Order of two Bloch levels at Γ in a body-centred cubic lattice with space group I4̄3d

A particle in the infinite continuum has H = −∇² + V, with

V = −4 C₁ − 2 C₂
C₁ = cos 2x sin y cos z + cyclic
C₂ = sin 3x sin 2y cos z − cos 3x sin y sin 2z + cyclic

Lengths are in units of a/2π and energies of (2πħ/a)²/2m, for a cube of side a. Reciprocal vectors G = (h, j, l) have integer entries with h + j + l even, and |G|² = h² + j² + l².

At Bloch vector k = (0, 0, 0), sector A is odd under (x, y, z) → (y + π/2, x + π/2, z + π/2) and (z + π/2, −y + 3π/2, −x + π/2). Sector B is even under (z + π/2, y + π/2, x + π/2) and (x, −y, −z + π). Bound their lowest levels, E_A and E_B, and Δ = E_B − E_A. “+ cyclic” adds the two images, under x → y → z → x, of all the terms before it in its sum.

Bounds are rounded outwards (lower ones down, upper ones up), and each term in a sum's upper bound is rounded up. Percentages and bounds on Δ come from the printed numbers.

Term by term V ≥ −(4×3 + 2×6) = −24, and subdividing the cell proves V ≥ v = −9.66.

Sector A has symmetrized waves of kinetic energy 2, 4, 10, …, of which ten are needed.

function | kinetic energy t | mean square
f₁ = sin(x + y) + sin(x − y) + cyclic | 2 | 3
f₂ = cos 2x + cos 2y + cos 2z | 4 | 3/2
f₃ = sin 3x cos y − cos 3x sin z + cyclic | 10 | 3/2
f₄ = cos 2x cos 2y cos 2z | 12 | 1/8
f₅ = sin 2x sin 2y sin 2z | 12 | 1/8
f₆ = sin 3x sin 2y cos z + cos 3x sin y sin 2z + cyclic | 14 | 3/4
f₇ = cos 3x cos 2y sin z + sin 3x cos y cos 2z + cyclic | 14 | 3/4
f₈ = cos 4x sin y cos z + cyclic | 18 | 3/8
f₉ = sin(3x + 3y) + sin(3x − 3y) + cyclic | 18 | 3
f₁₀ = cos 4x sin 3y cos z − cos 4x sin y cos 3z + cyclic | 26 | 3/4

C₁f₁ = (1/2) f₂ − (3/2) f₄ + (1/2) f₆
C₂f₁ = (1/2) f₃ + 3 f₅ + f₇ − f₈ − (1/2) f₉ − (1/2) f₁₀
Vf₁ = −2 f₂ − f₃ + 6 f₄ − 6 f₅ − 2 f₆ − 2 f₇ + 2 f₈ + f₉ + f₁₀

So f₁ has energy θ = 2, and squared couplings (after normalization) w₂ = 2²/2 = 2, w₃ = 1²/2 = 0.5, w₄ = 6²/24 = 1.5, w₅ = 6²/24 = 1.5, w₆ = 2²/4 = 1, w₇ = 2²/4 = 1, w₈ = 2²/8 = 0.5, w₉ = 1² = 1 and w₁₀ = 1²/4 = 0.25. Orthogonal to f₁, H ≥ t + v ≥ 4 − 9.66 = −5.66. By the Schur complement, any E below −5.66 with Σ w/(t + v − E) ≤ θ − E is a lower bound. At E = −5.94 the sum is 2/0.28 + 0.5/6.28 + 3/8.28 + 2/10.28 + 1.5/14.28 + 0.25/22.28 ≤ 7.143 + 0.080 + 0.363 + 0.195 + 0.106 + 0.012 = 7.899, and θ − E = 7.94, so E_A ≥ −5.94. Temple's inequality gives nothing from f₁, since −5.66, the bound on the sector's second level, doesn't exceed θ. V averages 0 in f₂, so f₁ + u f₂ has energy (2 − 2 u + 2 u²)/(1 + 0.5 u²), and u = 0.73 gives E_A ≤ 1.27.

Sector B starts at t = 0, 2, 4, …, of which six are needed.

function | t | mean square
g₁ = 1 | 0 | 1
g₂ = cos 2x sin y cos z + sin x cos y cos 2z | 6 | 1/4
g₃ = cos x cos 2y sin z | 6 | 1/8
g₄ = sin 3x sin 2y cos z − sin x sin 2y cos 3z | 14 | 1/4
g₅ = cos 3x sin y sin 2z − sin 2x cos y sin 3z | 14 | 1/4
g₆ = sin 2x cos 3y sin z − cos x sin 3y sin 2z | 14 | 1/4

C₁g₁ = g₂ + g₃
C₂g₁ = g₄ − g₅ − g₆
Vg₁ = −4 g₂ − 4 g₃ − 2 g₄ + 2 g₅ + 2 g₆

Here θ = 0, and w₂ = 4²/4 = 4, w₃ = 4²/8 = 2, w₄ = 2²/4 = 1, w₅ = 2²/4 = 1 and w₆ = 2²/4 = 1. E must stay below 2 − 9.66 = −7.66. At E = −7.67 the sum is 6/4.01 + 3/12.01 ≤ 1.497 + 0.250 = 1.747, and θ − E = 7.67, so E_B ≥ −7.67. Temple fails, as −7.66 ≤ θ. V averages −0.5 in g₂, so g₁ + u g₂ has energy (−2 u + 1.375 u²)/(1 + 0.25 u²), and u = 0.65 gives E_B ≤ −0.65.

So far −8.94 ≤ Δ ≤ 5.29, which leaves the order open. Now let P project on a sector's n functions of least kinetic energy, listed above or not. Ritz's upper bound ignores the rest. Schur's lower bound keeps the couplings to them, but lowers V to −9.66 among them. Aronszajn's lowers W = V + 9.66 ≥ 0 to WP(PWP)⁻¹PW, and also bounds the second level, which Temple's inequality needs.

sector | n | Ritz (upper) | Schur | Aronszajn | Temple | (upper − best lower)/splitting | time
A | 1 | 2.00 | −5.94 | −5.72 | no bound | 378% | 7 ms
A | 3 | 1.22 | −0.51 | −0.29 | −6.23 | 74% | 4 ms
A | 7 | 0.72 | 0.52 | 0.53 | 0.11 | 9.3% | 5 ms
A | 16 | 0.6172 | 0.6111 | 0.6112 | 0.5686 | 0.29% | 5 ms
A | 36 | 0.61273 | 0.61250 | 0.61251 | 0.60987 | 0.011% | 9 ms
A | 80 | 0.6125421 | 0.6125410 | 0.6125410 | 0.6125170 | 5.4×10⁻⁵% | 20 ms
B | 1 | 0.00 | −7.67 | −7.67 | no bound | 376% | 4 ms
B | 3 | 0.00 | −4.96 | −4.43 | no bound | 217% | 4 ms
B | 7 | −1.02 | −2.76 | −2.31 | no bound | 63% | 6 ms
B | 18 | −1.35 | −1.48 | −1.46 | −3.05 | 5.4% | 7 ms
B | 43 | −1.419 | −1.432 | −1.431 | −1.718 | 0.59% | 14 ms
B | 98 | −1.42775 | −1.42822 | −1.42821 | −1.44768 | 0.023% | 40 ms
B | 218 | −1.4281472 | −1.4281489 | −1.4281489 | −1.4282774 | 8.3×10⁻⁵% | 0.1 s

Hence −2.0406910 ≤ Δ ≤ −2.0406882, and B is lower. Among all the levels at this k (uncertified), E_A is band 7 and E_B is band 1.

First-order perturbation theory gives Δ = −2. Second order gives 2 − 2/2 − 0.5/8 − 3/10 − 2/12 − 1.5/16 − 0.25/24 ≈ 0.367 for A, which is provably too low, by about 12% of |Δ|. For B it gives 0 − 6/6 − 3/14 ≈ −1.214, which is provably too high, by about 10% of |Δ|.

Against E_B ≈ −1.428, at n = 7 the Ritz value, −1.024, is 0.404 too high and the Schur bound, −2.751, is 1.323 too low. The omitted part of the state has mean kinetic energy 14 and mean potential −2.8 (uncertified), where the bound assumes −9.66. Giving every omitted function the least of their kinetic energies, 8, makes the Schur bound −3.865, which multiplies its error by 1.8. Using the floor −24 instead makes the Schur bound −16.224, which multiplies its error by 11.